A local average in the three-level solid-on-solid model on the stacked honeycomb lattice

The infinite stacked honeycomb lattice has sites A and B in each cell (x,y,z). The bonds are A–A(0,0,1), A–B, A–B(−1,0,0), A–B(0,−1,0), B–B(0,0,1) and their translates, where a bare letter means cell 0. Each site has a height h = 0 to 2, with steps gᵢⱼ = |hᵢ − hⱼ|, and eᵢ is 1 at either wall (h = 0 or 2) and 0 between them. The Boltzmann weight has a factor (3/4)^gᵢⱼ for each bond and (3/4)^eᵢ for each site. Bound ⟨eᵢ⟩ on site B, averaged over the lattice's symmetries, in any periodic Gibbs state.

Bounds are rounded outwards (lower ones down, upper ones up), and the gaps between them come from the printed numbers.

Averaging over lattice symmetries and reflecting the heights keeps a state Gibbs. In a Gibbs state any finite set of free sites has Boltzmann probabilities given its boundary (the Dobrushin–Lanford–Ruelle equations), but the boundary's distribution is unknown. So any quantity's average lies between its least and greatest conditional mean, and terms that average to zero by symmetry may be added to it first. The tables give these conditional means, with one boundary state for each distinct row of means, and in each ⟨X⟩ is the wanted average.

Let site 0 = A be free, with the boundary 1 = A(0,0,1), 2 = A(0,0,−1), 3 = B, 4 = B(−1,0,0), 5 = B(0,−1,0). Take X = e₀ and Y = (e₁ + e₂ + e₃ + e₄ + e₅)/5. By symmetry ⟨X⟩ = ⟨Y⟩.
boundary | odds 0:1:2 | X | Y | X + (1/2)(X − Y) | X + (33/32)(X − Y)
00000 | 1048576:331776:59049 | 0.7695 | 1 | 0.654 | 0.532
00001 | 65536:36864:6561 | 0.6617 | 4/5 | 0.593 | 0.519
00002 | 4096:2304:729 | 0.6768 | 1 | 0.515 | 0.344
00011 | 4096:4096:729 | 0.5409 | 3/5 | 0.511 | 0.480
00012 | 256:256:81 | 337/593 | 4/5 | 0.452 | 0.329
00022 | 16:16:9 | 25/41 | 1 | 0.415 | 0.207
00111 | 2304:4096:729 | 0.4254 | 2/5 | 0.438 | 0.452
00112 | 144:256:81 | 225/481 | 3/5 | 0.402 | 0.331
00122 | 9:16:9 | 9/17 | 4/5 | 0.394 | 0.250
01111 | 1296:4096:729 | 0.3308 | 1/5 | 0.396 | 0.466
01112 | 81:256:81 | 81/209 | 2/5 | 797/2090 | 0.375
11111 | 729:4096:729 | 0.262514 | 0 | 0.394 | 0.53323
X + (1/2)(X − Y) is least at 01112, so ⟨X⟩ ≥ 797/2090. X + (33/32)(X − Y) is greatest at 11111, so ⟨X⟩ ≤ 0.5333.

Using every such identity gives a linear program for the boundary states' probabilities. Each row below adds one set of free sites, which replaces any that it contains. Gaps are relative to |⟨eᵢ⟩ − 2/3|, the distance from random states, which is 0.249 at the Monte Carlo estimate ⟨eᵢ⟩ ≈ 0.418.
region added | unknowns | ⟨eᵢ⟩ ≥ | ⟨eᵢ⟩ ≤ | gap | time
each single site | 32 | 0.381 | 0.533 | 61% | 0.01 s
A, A(0,0,1) | 401 | 0.396 | 0.480 | 34% | 0.1 s
B(−1,0,0), A | 954 | 0.405 | 0.446 | 16% | 0.6 s

In row 1, the range is [0.262, 0.770] from one region and its own symmetries alone, [0.381, 0.533] with identities between single sites and the same with those between pairs. With the weight (3/4)^(gᵢⱼ) changed to w^(gᵢⱼ), row 1 gives [0.018, 0.981] at w = 2/5, [0.160, 0.668] at w = 3/5, [0.483, 0.544] at w = 5/6 and [0.546, 0.564] at w = 10/11.